Second-order bounds on the dipole moment μ_z of stannylene

Stannylene, SnH₂, lies in the yz plane, with z pointing from Sn along the bisector of its two equal bonds. It has Sn–H = 1.79 Å and ∠HSnH = 90°. Ĥ is the Coulomb Hamiltonian of 6 electrons (18 more are frozen) in 11 orbitals: 5a₁² 3b₂² 6a₁² of Hartree–Fock (RHF) in def2-TZVP (whose core potential replaces a further 28 electrons, not counted in the labels), and the span of their 8 most occupied MP2 natural virtuals. Its rounded integrals define a finite-basis problem, not the continuum one. Energies are in Eh, with totals counted from E(RHF) = −214.475 Eh. The Fock levels are 5a₁ −0.611, 3b₂ −0.406, 6a₁ −0.321, 3b₁ 0.090, 4b₂ 0.249, 7a₁ 0.379, 8a₁ 0.442, 4b₁ 0.527, 9a₁ 0.537, 2a₂ 0.586 and 5b₂ 0.603. Percentages are uncertified weights of vectors in excitations i → a of the RHF determinant (only the largest are listed).

ψ is the lowest of 2361 ¹A₁ states (in C₂v), and A is the dipole moment μ_z, Σqz over all charges q, about the centre of nuclear charge (in D). Operators are projected on these states. Enclose ⟨A⟩ in ψ with a width quadratic in the error of the trial states φ: Ritz vectors in the Hartree–Fock determinant's Krylov spaces. A sharp floor under the second level may be used. Bounds are rounded outwards. Widths are taken from the printed bounds; other table entries, intermediate steps and diagnostics use unrounded values.

As exceptions, shares of the width and ratios quoted in the text come from the printed numbers. The bound s on the sine of φ's angle to ψ is rounded up.

The one-electron matrix of A has the rounded eigenvalues −6.8, −6.6, −4.76, …, 1.28, 3.06, 5.37, and the frozen electrons add 10.56. Filling the unrounded ones from either end with 3 pairs gives A₋ = −25.8 ≤ A ≤ A₊ = 30. The second ¹A₁ level (85% 6a₁² → 3b₁²), rounded down, is β = 0.255. A verified Cholesky factorization of Ĥ − β plus a rank-one term proves that only ψ lies below it (this step needs the whole matrix, and is not timed below). Let E and a be the means in φ, r = (Ĥ − E)φ, σ = ‖r‖ and f = (A − a)φ. By Temple and Eckart, the sine of φ's angle to ψ is at most s = σ/√(σ² + (β − E)²).

For x ⊥ φ, subtracting [Ĥ, |x⟩⟨φ| − |φ⟩⟨x|] from A leaves ⟨A⟩ unchanged since ψ is an eigenstate (the hypervirial theorem). In φ, the mean becomes a′ = a − 2⟨r, x⟩ and the spread ρ = ‖f − Kx‖, where K is Ĥ − E projected off φ. Splitting ψ along and across φ then puts ⟨A⟩ between a′ ∓ 2sρ + s²(A∓ − a′ ∓ 2σ‖x‖), and solving Kx ≈ f removes the term linear in s.

Krylov 6 has E = −0.0745 and σ = 0.01413, so s = 0.01413/√(0.01413² + 0.3295²) ≈ 0.0429. It has a = −0.704, ‖f‖ = 6.599 and ⟨r, f⟩ = −0.000369. On f, K has mean 0.56556 and root mean square 0.57734, so the best multiple is x = (0.56556/0.57734²) f = 1.70 f, with ρ = 6.599×√(1 − (0.56556/0.57734)²) ≈ 1.33. With x minimizing ρ among m vectors f, Kf, …:
m | ms | ρ | ‖x‖ | a′ | 2sρ | lower | upper
0 | – | 6.60 | 0 | −0.704 | 0.565 | −1.4 | 0.0
1 | 13 | 1.33 | 11.2 | −0.702 | 0.114 | −0.87 | −0.53
2 | 28 | 0.536 | 11.8 | −0.704 | 0.0459 | −0.80 | −0.60
4 | 45 | 0.176 | 12.0 | −0.702 | 0.0151 | −0.77 | −0.62
8 | 68 | 0.0196 | 12.0 | −0.701 | 0.00168 | −0.75 | −0.64
16 | 98 | 0.000284 | 12.0 | −0.701 | 2.44×10⁻⁵ | −0.75 | −0.64

At m = 8 the bounds are −0.701 − 0.00168 − 0.00183×(25.10 + 0.34) and −0.701 + 0.00168 + 0.00183×(30.70 + 0.34). The two terms in ρ are then 3.1% of the width, against 81% at m = 0. The last x is 34% 6a₁ → 7a₁, 33% 3b₂ → 4b₂ and 19% 6a₁ → 8a₁, and its largest contributions to a′ − a are 0.026 (3b₂ → 4b₂), −0.023 (6a₁ → 7a₁) and 0.0046 (6a₁ → 8a₁).

Diagonalization gives −0.70139, from which these errors are counted. Each row uses the first m within 15% of its best width, and the last column divides its width by 0.0492, the distance from RHF's −0.7506 to the uncertified true −0.7014 (A₋ or A₊ marks a bound no better than that):
φ | dimension | σ | s | error of a | of the last a′ | width at m = 0 | m used | lower | upper | relative width
RHF | 1 | 0.290 | 0.752 | −0.049 | −0.0051 | 54 | 2 | −22 | 24 | 930
Krylov 2 | 2 | 0.107 | 0.319 | 0.010 | 0.019 | 15 | 4 | −3.7 | 2.9 | 130
Krylov 4 | 4 | 0.0341 | 0.104 | 0.012 | 0.0026 | 3.4 | 4 | −1.02 | −0.32 | 14
Krylov 6 | 6 | 0.0141 | 0.0429 | −0.0023 | −5.5×10⁻⁵ | 1.4 | 8 | −0.75 | −0.64 | 2.2
Krylov 8 | 8 | 0.00580 | 0.0176 | −0.0042 | −5.5×10⁻⁵ | 0.49 | 8 | −0.710 | −0.691 | 0.39
Krylov 12 | 12 | 0.000644 | 0.00196 | −0.00014 | −1.2×10⁻⁶ | 0.053 | 16 | −0.70149 | −0.70126 | 0.0047

From Krylov 2 to Krylov 12, s falls 160-fold, the plain width 280-fold and the corrected one 29000-fold. The RHF value, −0.750623, is first excluded by Krylov 6, and Krylov 12 proves that correlation in this space raises ⟨A⟩ by 0.04913 to 0.04937 D. ⟨A⟩ is negative, as Krylov 4 is the first to prove. Of the uncertified shift, 0.0492, changes of occupation (chiefly 5a₁ −0.034, 3b₂ −0.048, 6a₁ −0.070, 3b₁ +0.049 and 4b₂ +0.038) supply 0.0622. The other −0.0130 is off-diagonal, A_pq times the density matrix, with its largest terms from 3b₂–4b₂ (2×2.98×0.0295 ≈ 0.18), 6a₁–7a₁ (2×3.08×(−0.0186) ≈ −0.11) and 5a₁–6a₁ (2×3.76×(−0.00888) ≈ −0.067).

Changing Sn–H from 1.79 Å, with new orbitals, Krylov 12 gives:
Sn–H | RHF | range | s | m | ρ | a′ | lower | upper
1.60 Å | 0.114 | [−24.2, 29.9] | 0.0024 | 16 | 0.00020 | 0.10937 | 0.10924 | 0.10954
2.10 Å | −2.258 | [−28.1, 31.1] | 0.0020 | 16 | 0.00016 | −2.04135 | −2.04146 | −2.04122

So ⟨A⟩ falls at each step from 1.60 Å to 2.10 Å, and it has opposite signs at 1.60 Å and 1.79 Å.